Is HBeBr linear or bent?

Let ρ be the departure of the H–Be–Br angle of HBeBr from 180°, in radians, and model the bend as motion in a whole plane with radius ρ. In cm⁻¹,

H = −12.6∇² + V, V = 5269ρ² + 294ρ⁴.

V was fitted to CCSD(T)/def2-TZVPP energies along a relaxed scan to ρ = 0.8 (rms error 1 cm⁻¹), and K = 12.6 comes from the mass-weighted length of that path's inner part; the rounded numbers define H. Its levels E(n, ℓ) have n radial nodes and angular momentum ℓ. Bound γ = 1 − 4[E(0,1) − E(0,0)]/[E(1,0) − E(0,0)], which is −1 for a harmonic linear molecule and +1 for a rigidly bent one. All claims are about this model, not about experiment.

Bounds, including derived ones, are rounded outwards (lower ones down, upper ones up). Slacks come from the printed numbers.

V is lowest at 180°, with harmonic quantum 2√(12.6·5269) = 515.3. Put t = ρ². The uncertainty relation in sector ℓ is ⟨−∇²⟩⟨t⟩ ≥ (ℓ + 1)², so a line under V(t) gives a bound. V exceeds its tangent at t = b by 294(t − b)². For ℓ = 0, b = 0.05 gives −0.735 + 2√(12.6·5298.4), so E(0,0) ≥ 516.02. For ℓ = 1, b = 0.1 gives −2.94 + 4√(12.6·5327.8), so E(0,1) ≥ 1033.4. For ℓ = 2, b = 0.1 gives −2.94 + 6√(12.6·5327.8), so E(0,2) ≥ 1551.6.

From above, the radial function ρ^p exp(−kt) has ⟨tʲ⟩ = (p + 1)…(p + j)/(2k)ʲ and kinetic energy 2Kk(1 + ℓ²/p), or 2Kk at ℓ = 0. For ℓ = 0, p = 0 and k = 10.3 give kinetic energy 259.56000 and ⟨V⟩ = 255.77670 + 1.38562, so E(0,0) ≤ 516.7224. For ℓ = 1, p = 1 and k = 10.3 give kinetic energy 519.12000 and ⟨V⟩ = 511.55340 + 4.15685, so E(0,1) ≤ 1034.8303. For ℓ = 2, p = 2 and k = 10.3 give kinetic energy 778.6800 and ⟨V⟩ = 767.3301 + 8.3137, so E(0,2) ≤ 1554.324.

Barta's bound, the least local energy Hψ/ψ of a nodeless radial function, can follow the shape of V. The function exp(−14.386315t)(1 + 0.0689t)^60 has local energy

(516.717 + 71.3726t − 0.846553t² + 16.0077t³ + 1.39568t⁴)/(1 + 0.0689t)²,

which dips to 516.71668 at t = 0 and 516.71672 at t = 0.1. The table gives its minimum, checked by Sturm's theorem, and each bound's slack, which is its distance to the opposite bound in the last row of the final table, relative to the zero-point energy 516.7.

ℓ | Barta's function | bound | slack | slack of the tangent | slack from above
0 | exp(−14.386315t)(1 + 0.0689t)^60 | 516.7166 | 0.00074% | 0.14% | 0.00039%
1 | ρ exp(−11.6226t)(1 + 0.212t)^6.4 | 1034.786 | 0.0080% | 0.28% | 0.00060%
2 | ρ² exp(−12.30924t)(1 + 0.145t)^14 | 1554.221 | 0.017% | 0.52% | 0.0028%

E(1,0) has a node, so Barta's bound does not reach it. Write V = −14.2296 + 5398.36ρ² + 294(ρ² − 0.22)², and replace the square of R = ρ² − 0.22 by RPR ≤ R², where P projects on N states of the oscillator in front, as Bazley and Fox do. That lowers every level and leaves a finite matrix. With Ritz values from above, in N + 1 states:

N | E(0,0) | E(0,1) | E(0,2) | E(1,0) | γ | time
1 | [516.04, 516.73] | [1033.4, 1034.9] | [1552.2, 1554.4] | [1551.2, 1555.8] | [−1.007, −0.987] | 10 ms
2 | [516.72037, 516.72041] | [1034.8272, 1034.8273] | [1554.3095, 1554.3096] | [1552.9, 1555.7] | [−1.0001, −0.9946] | 10 ms
3 | [516.72040, 516.72041] | [1034.8272, 1034.8273] | [1554.3095, 1554.3096] | [1555.6905, 1555.6906] | [−0.994695, −0.994693] | 10 ms

So in this model HBeBr is close to the linear limit. E(1,0) − E(0,2), which is zero for an oscillator, lies in [1.3809, 1.3811]; first order in 294ρ⁴ gives 2·294·12.6/5269 = 1.41.

Gaps and ratios use the printed bounds unless stated. Intermediate decimals and uncertified values are each rounded from full precision. The verdict uses the row N = 3.